Ring puckering of 3-thietanone

Let x measure the puckering of the four-membered ring in 3-thietanone (SMILES O=C1CSC1), as mass-weighted distance from planarity along a relaxed path, in units of 2.3 √u Å. In cm⁻¹, on the whole line,

H = −3.19 d²/dx² + V, V = −34.6x² + 117.9x⁴ + 5.5x⁶.

V was fitted to MP2/def2-TZVP energies for |x| ≤ 1.5 (rms error under 0.5 cm⁻¹); the rounded numbers define H. Bound the lowest even and odd levels, E₀ and E₁, and their difference δ. All claims are about this model, not about experiment.

Bounds, including derived ones and any figure marked "at most", are rounded outwards (lower ones down, upper ones up). Widths, ratios and the percentage come from the printed numbers.

V has minima of −2.521 at x = ±0.381, with harmonic quantum 29.86. A tangent to V as a function of x² is an oscillator that lies under it:

V ≈ −5.823 + 18.0746x² + (120.32 + 5.5x²)(x² − 0.22)².

Dropping the last term gives E₀ ≥ 1.76, from −5.823 + √(3.19·18.0746). That falls short of the best upper bound below by 56% of the zero-point energy, 9.744. The tangent at x² = 0.37 gives E₁ ≥ 23.00, from −16.698 + 3√(3.19·54.9049).

Bazley and Fox keep part of what was dropped: R² ≥ RPR for any projector P. For that take

V = −346.88 + 384.92x² + (135.5 + 5.5x²)(x² − 1.6)².

Its oscillator has states |n⟩ at −346.88 + 35.0413(2n + 1), and R = x² − 1.6 has ⟨n|R|n⟩ = 0.04552(2n + 1) − 1.6 and ⟨n + 2|R|n⟩ = 0.04552√((n + 1)(n + 2)). The rest of V is 135.5R² + 5.5(xR)². With P on the first N states of a given parity (in the last square, on x times those), only finitely many levels move. For N = 1, R|0⟩ = −1.554|0⟩ + 0.06437|2⟩ and xR|1⟩ = −0.3122|0⟩ − 0.4004|2⟩ + 0.04757|4⟩, so the even block is

[16.12, −12.87, −0.08; −12.87, −170.23, −0.10; −0.08, −0.10, −31.50],

with lowest eigenvalue at least −171.2; the first unmoved even level is 108.7. The smaller of the two bounds E₀, and is still below the tangent bound. Upper ends in the table are Ritz values in the same N + 2 states.

N | E₀ | E₁ | δ | width/final δ | time
1 | [−172, 8] | [−103, 32] | [−111, 204] | 13 | 7 ms
2 | [−35, 8] | [23.2, 30.9] | [15, 66] | 2.2 | 8 ms
3 | [7.213, 7.224] | [30.769, 30.851] | [23.545, 23.638] | 0.0039 | 9 ms
4 | [7.2138, 7.2235] | [30.828, 30.850] | [23.604, 23.637] | 0.0014 | 9 ms
5 | [7.22301, 7.22341] | [30.84959, 30.84985] | [23.62618, 23.62684] | 2.8×10⁻⁵ | 10 ms
6 | [7.223393, 7.223407] | [30.849761, 30.849841] | [23.626354, 23.626448] | 4.0×10⁻⁶ | 10 ms

The two brackets separate at N = 2. At N = 3 the lower bound on E₀ is off by at most 0.011 and the upper one by at most 0.00061. The last row also gives E₂ in [66.90687, 66.90713] and E₃ in [109.0391, 109.0406]. Since E₀ > V(0) = 0, proved by the tangent and from N = 3 on, the ground state of 3-thietanone has its density's maximum at planarity, despite the barrier of 2.521 cm⁻¹.

With the same V and other masses, and R chosen afresh for each:

change | kinetic coefficient | N | E₀ | δ | lower end/23.626354
D for H throughout | 2.62 | 6 | [6.05292, 6.05293] | [20.345, 20.346] | 0.861
T for H throughout | 2.25 | 7 | [5.25696, 5.25699] | [18.104, 18.105] | 0.766

Gaps and ratios use the printed bounds unless stated. Intermediate decimals and uncertified values are each rounded from full precision. The final bounds are the row N = 6, and the worked block is the row N = 1.